Klein–Gordon levels of a spinless particle in a Woods–Saxon well, from both sides

In the continuum in two dimensions (ħ = c = 1, unit mass), (E − V)²ψ = (1 − ∇²)ψ with V = −0.3/(1 + e^(r − 6)). Bound the lowest positive E for m = 0, |m| = 1 and |m| = 2. Errors are relative to the binding energy 1 − E.

Bounds are rounded outwards (lower ones down, upper ones up). Errors come from the printed numbers.

In each sector, and for any φ(r), completing a square gives 1 − ∇² ≥ M = 1 + φ′ + (2|m| + 1)φ/r − φ². A solution needs (E − V)² ≥ M somewhere, and V ≤ 0, so E ≥ inf L with L = V + √M. From above, a trial energy E < 1 is at or above the level once ⟨(E − V)²⟩ ≥ 1 + ⟨p²⟩ in some state, so any reduced radial function u gives E ≤ ⟨V⟩ + √(1 + ⟨p²⟩ − ⟨V²⟩ + ⟨V⟩²). From a simple start, and with coefficients from convex optimization, each step adds the term that does best and can be rounded and proved in interval arithmetic, with near ties going to the shorter formula. A few of the others, picked by rank, are compared with it, using unrounded and uncertified optima. The tables give L at a few radii, the lower bound's error, and the time to round and prove it. Errors are measured from the middle of a validated node count's interval.

Take m = 0.
1. With φ = 0.2, M = 0.2/r + 0.96 and L ≥ 0.727, tightest at r ≈ 2.9.
2. Adding r/√(100 + r²) removes 61% of the error. That gain would be 96% as large with r/(100 + r²) and 30% with r e^(−0.5r). The constant drops out. With φ = 0.65r/√(100 + r²), M = 1 + 1.3/√(100 + r²) − 0.4225r²/(100 + r²) − 0.65r²/(100 + r²)^(3/2) and L ≥ 0.755, tightest at r ≈ 3.0.
A node count gives 0.772987 < E < 0.772988.
step | L(0.3) | L(1.4) | L(2.8) | L(4.5) | L(7) | error | time
1 | 0.976 | 0.753 | 0.727 | 0.757 | 0.914 | 20% | 30 ms
2 | 0.764 | 0.761 | 0.756 | 0.773 | 0.894 | 7.9% | 80 ms
u = √r e^(−0.31r) has ⟨p²⟩ = 0.0961, ⟨V⟩ ≈ −0.2531 and ⟨V²⟩ ≈ 0.0698, so the root is about 1.0442 and E ≤ 0.792 (8.4%). u = √r e^(−0.0444r²) has ⟨p²⟩ = 0.0888, ⟨V⟩ ≈ −0.269234 and ⟨V²⟩ ≈ 0.074657, so the root is about 1.042415 and E ≤ 0.77319 (0.089%). The Schrödinger level, near 0.77491 with its rest mass, is too high by about 0.85%.

Take |m| = 1.
1. With φ = 0.4, M = 1.2/r + 0.84 and L ≥ 0.803, tightest at r ≈ 4.1.
2. Adding r e^(−0.5r) removes 46% of the error. That gain would be 97% as large with r/√(25 + r²). With φ = 0.56 − 0.4r e^(−0.5r), M = 1.68/r + 0.6864 − 1.6e^(−0.5r) + 0.648r e^(−0.5r) − 0.16r²e^(−r) and L ≥ 0.828, tightest at r ≈ 3.8 and ∞.
3. Adding r e^(−0.2r) removes 67% of the error. That gain would be 92% as large with r/(25 + r²). With φ = 0.53 − 0.7r e^(−0.5r) + 0.135r e^(−0.2r), M = 1.59/r + 0.7191 + 0.54e^(−0.2r) − 0.1701r e^(−0.2r) − 0.018225r²e^(−0.4r) − 2.8e^(−0.5r) + 1.092r e^(−0.5r) + 0.189r²e^(−0.7r) − 0.49r²e^(−r) and L ≥ 0.8477, tightest at r ≈ 1.8, 4.8, 13 and ∞.
A node count gives 0.857584 < E < 0.857585.
step | L(1) | L(2.6) | L(4.1) | L(5.7) | L(8) | error | time
1 | 1.130 | 0.851 | 0.803 | 0.853 | 0.959 | 38% | 30 ms
2 | 1.017 | 0.839 | 0.829 | 0.869 | 0.943 | 21% | 80 ms
3 | 0.9175 | 0.8572 | 0.8515 | 0.8565 | 0.8848 | 6.9% | 0.1 s
u = r^(3/2) e^(−0.43r) has ⟨p²⟩ = 0.1849, ⟨V⟩ ≈ −0.2118 and ⟨V²⟩ ≈ 0.0535, so the root is about 1.0846 and E ≤ 0.873 (11%). u = r^(3/2) e^(−1.27√(r² + 144)) has ⟨p²⟩ ≈ 0.192670, ⟨V⟩ ≈ −0.231922 and ⟨V²⟩ ≈ 0.058652, so the root is about 1.089865 and E ≤ 0.85795 (0.26%).

Take |m| = 2.
1. With φ = 0.45, M = 2.25/r + 0.7975 and L ≥ 0.893, tightest at r ≈ 4.6 and ∞.
2. Adding r/(100 + r²) removes 55% of the error. That gain would be 91% as large with r e^(−0.1r). The constant drops out. With φ = 12r/(100 + r²), M = 1 + 72/(100 + r²) − 168r²/(100 + r²)² and L ≥ 0.9221, tightest at r ≈ 4.6.
A node count gives 0.945796 < E < 0.945797.
step | L(2) | L(3.6) | L(5.1) | L(7) | L(10) | error | time
1 | 1.0919 | 0.9176 | 0.8997 | 0.9771 | 1.0058 | 97% | 30 ms
2 | 0.9822 | 0.9361 | 0.9252 | 0.9740 | 0.9641 | 44% | 60 ms
u = r^(5/2) e^(−0.51r) has ⟨p²⟩ = 0.2601, ⟨V⟩ ≈ −0.16357 and ⟨V²⟩ ≈ 0.03692, so the root is about 1.11800 and E ≤ 0.9545 (16%). u = r^(5/2) e^(−0.972√(r² + 64)) has ⟨p²⟩ ≈ 0.287844, ⟨V⟩ ≈ −0.185169 and ⟨V²⟩ ≈ 0.041591, so the root is about 1.131610 and E ≤ 0.94645 (1.2%).

Without the node counts, the best bounds above put the steps from one of these levels to the next between 0.074 and 0.103, and between 0.064 and 0.099.